Gap between bands 1 and 2 in the continuum model of graphene twisted by 1.25°

Write wave vectors in the basis of two unit moiré reciprocal vectors, the second 60° anticlockwise of the first, so that G has integer entries and K = (1/3, 1/3). In one valley and in meV, layer 1 has 375 σ·p with p = k + G + K, and layer 2 has 375 σ·p with p = k + G − K. Tunnelling from 2 to 1 is T = Σ (110 σ·n) exp(iq·r), over q = (−1/3, −1/3), (2/3, −1/3), (−1/3, 2/3), where n is q's direction turned anticlockwise by 90°. Number the bands in order as …, −1, 1, …, continuing from the bare cones. Bound Δ = min E₂(k) − max E₁(k).

Bounds, including those on ‖W‖ and |k| below, are rounded outwards (lower ones down, upper ones up). Percentages and bounds on Δ come from the printed numbers.

T has two off-diagonal entries, each 110 times a sum of three phases. So W, which is all of H but the kinetic term, has ‖W‖ ≤ 3×110 = 330.

H has no lowest level, so a truncated matrix A gives no bound by itself. In the window |E| < 210, and for |k| ≤ 0.578, an omitted wave keeps a margin d = 375(|G ± K| − 0.578) − 330 − 210. If every d is positive, the omitted block of H − E has an inverse between ±1/d, even while W is being switched on. So by the Schur complement, with N states kept, bands 1 and 2 lie between levels N/2 + 1 and N/2 + 2 of A − R and the same levels of A + R, where R = Σ W|p⟩⟨p|W/d over the omitted states. A bound counts only if it falls inside the window. Where a coarse search puts the edges:

states | least d | E₁ at Γ, in A | certified | E₂ at Γ, in A | certified
24 | 375(√(7/3) − 0.578) − 540 ≈ −184 | 23.0 | no bound | 128.1 | no bound
48 | 375(√(13/3) − 0.578) − 540 ≈ 24 | 22.9 | [−55, 66] | 127.8 | [−55, 131]
108 | 375(√(25/3) − 0.578) − 540 ≈ 326 | 22.98 | [22.97, 22.98] | 127.85 | [127.85, 127.86]

In A, E₁ is too low with 48 states, and E₂ is too high with 24 states. Threefold rotations leave 1/3 of the zone, a polygon with corners Γ = (0, 0), M′ = (1/2, −1/2), M = (0, 1/2), K′ = (2/3, −1/3) and K = (1/3, 1/3).

k | bare cones | E₁ | E₂
Γ | 217, 217 | [22, 23] | [127, 128]
M′ | 108, 108 | [9, 10] | [158, 159]
K | 0, 217 | [−1, 1] | [178, 179]
K′ | 0, 217 | [−1, 1] | [178, 179]

A is affine in k. On a triangle, the top Ritz value of A + R in the centre's states up to band 1 is convex, and so greatest at a corner. Six triangles give E₁ ≤ 49:

corners | top Ritz value there
Γ, M, (1/6, 1/6) | 49, 29, 18
Γ, (1/3, −1/6), K | 49, 30, 40
Γ, M′, (1/3, −1/6) | 49, 29, 18
(1/6, 1/6), M, K | 22, 19, 9
(1/3, −1/6), M′, K′ | 22, 19, 9
(1/3, −1/6), K′, K | 25, 21, 41

For E₂, add to A − R a large multiple of the projector on the centre's states up to band 1. By its rank, the least eigenvalue is still at most the level that bounds E₂. That is concave, and so least at a corner. Six triangles give E₂ ≥ 99:

corners | least eigenvalue there
Γ, M, (1/6, 1/6) | 99, 140, 143
Γ, (1/3, −1/6), K | 99, 129, 146
Γ, M′, (1/3, −1/6) | 99, 140, 143
(1/6, 1/6), M, K | 139, 148, 173
(1/3, −1/6), M′, K′ | 139, 148, 173
(1/3, −1/6), K′, K | 135, 162, 138

Conversely, E₁ ≥ 22.9788 at Γ and E₂ ≤ 127.8518 there too, so Δ ≤ 104.8730. The slack is the distance to that, as a share of its size. Now bisect the worst cell repeatedly, each half keeping its parent's bound if that is better.

triangles | max E₁ ≤ | min E₂ ≥ | Δ ≥ | slack | time
6 + 6 | 49 | 99 | 50 | 52% | 0.2 s
24 + 24 | 25.7 | 126.6 | 100.9 | 3.8% | 0.99 s
100 + 100 | 22.9799 | 127.8516 | 104.8717 | 0.0012% | 4.3 s

So 104.8717 ≤ Δ ≤ 104.8730 meV. Discarding the cells whose bounds rule them out puts the maximum within 0.0091 of Γ and the minimum within 0.0023 of Γ, up to symmetry.